Bottom of the lowest band, from local energies, in a face-centred cubic lattice with space group Fd3̄m

A particle in the infinite continuum has H = −∇² + V, where

V = −4 C₁ − 1.5 C₂
C₁ = sin(x + y) sin z + cos(x − y) cos z
C₂ = cos(2x + 2y) − cos(2x − 2y) + cyclic

Lengths are in units of a/2π and energies of (2πħ/a)²/2m, for a cube of side a. Reciprocal vectors G = (h, j, l) have integer entries that are all even or all odd, and |G|² = h² + j² + l². Bound the least energy E₀, which is measured from V's mean. “+ cyclic” adds the two images, under x → y → z → x, of all the terms before it in its sum.

Bounds are rounded outwards (lower ones down, upper ones up). Percentages come from the printed numbers.

Term by term V ≥ −(4×2 + 1.5×6) = −17, and subdividing the cell proves V ≥ v = −4.34. To improve on E₀ ≥ −4.34, write H = (∇ + ∇S)†·(∇ + ∇S) + ε, with S real and periodic. Here ε = V + ∇²S − |∇S|² is the local energy of exp(−S). The first term is nonnegative and annihilates exp(−S), so min ε ≤ E₀ ≤ max ε (Barta).

Build S from C₁ and C₂. Each symmetrized wave C below has −∇²C = tC, so its coefficient in ∇Cᵢ·∇Cⱼ is that in CᵢCⱼ times (tᵢ + tⱼ − t)/2.

wave | t | size at most
C₁ | 3 | 2
C₂ | 8 | 6
C₃ = cos(3x + y + z) + cos(3x + y − z) + cos(3x − y + z) − cos(3x − y − z) + cyclic | 11 | 12
C₄ = cos 2x cos 2y cos 2z | 12 | 1
C₅ = cos 4x + cos 4y + cos 4z | 16 | 3
C₆ = cos(3x + 3y + z) − cos(3x + 3y − z) + cos(3x − 3y + z) + cos(3x − 3y − z) + cyclic | 19 | 12
C₇ = cos 4x sin 2y sin 2z + cyclic | 24 | 3
C₈ = cos(4x + 4y) + cos(4x − 4y) + cyclic | 32 | 6

C₁² = 1/2 − (1/4) C₂ + (1/2) C₄, so |∇C₁|² = 3/2 + (1/4) C₂ − (3/2) C₄
C₁C₂ = −(3/2) C₁ + (1/2) C₃ − (1/4) C₆, so ∇C₁·∇C₂ = −6 C₁ + C₆
C₂² = 3 − 2 C₂ − 2 C₅ − 4 C₇ + (1/2) C₈, so |∇C₂|² = 24 − 8 C₂ + 16 C₇ − 4 C₈

For S = s₁C₁ + s₂C₂, ε has mean −1.5 s₁² − 24 s₂², and its terms include C₁ times −4 − 3 s₁ + 12 s₁s₂ and C₂ times −1.5 − 8 s₂ − 0.25 s₁² + 8 s₂².

The coefficients −4/3 and −0.1875 would make ∇²S cancel V. Tuned for a term-by-term estimate, S = −0.78 C₁ − 0.17 C₂ gives
ε = −1.6062 − 0.0688 C₁ − 0.0609 C₂ + 0.9126 C₄ − 0.2652 C₆ − 0.4624 C₇ + 0.1156 C₈.
The waves add up to at most 6.679 in size, so E₀ ≥ −8.29, which is no better than v.

Tuned for the true minimum, S = −0.65 C₁ − 0.13 C₂ gives
ε = −1.03935 − 1.036 C₁ − 0.430425 C₂ + 0.63375 C₄ − 0.169 C₆ − 0.2704 C₇ + 0.0676 C₈.
At (0, 0, 0), ε ≈ −2.05, and subdivision proves −2.06 ≤ ε ≤ 5.7 everywhere.

Since min ε is concave in S, it can be maximized numerically, and then proved by subdivision. The listed waves join S in order of their terms' sizes in the last ε above. The shortfall is measured from the upper end of −1.5618 ≤ E₀ ≤ −1.5617, which Ritz's method and a Schur complement give in 850 fully symmetric functions (the ground state is positive, so it has that symmetry).

waves in S | rounded coefficients of C₁, C₂ | E₀ ≥ | relative shortfall | time
C₁ and C₂ | −0.66, −0.14 | −2.04 | 31% | 1.7 s
+ C₆, C₇ | −0.68, −0.15 | −1.82 | 17% | 0.5 s
+ C₃, C₄, C₅, C₈ | −0.74, −0.16 | −1.632 | 4.5% | 0.5 s

The dual of the first row minimizes the energy over densities subject only to the uncertainty relation ⟨−∇²⟩ ≥ (9/4) ⟨C₁⟩²/⟨3/2 + (1/4) C₂ − (3/2) C₄⟩ and those for other mixtures of C₁ and C₂. These means are uncertified:

mean of | relaxed density | ground state
C₁ | 0.52 | 0.44
C₂ | 0.49 | 0.32
−∇² | 0.78 | 0.70

Second-order perturbation theory gives −4²×(1/2)/3 − 1.5²×3/8 ≈ −3.510, which is provably too low, by about 125% of |E₀|.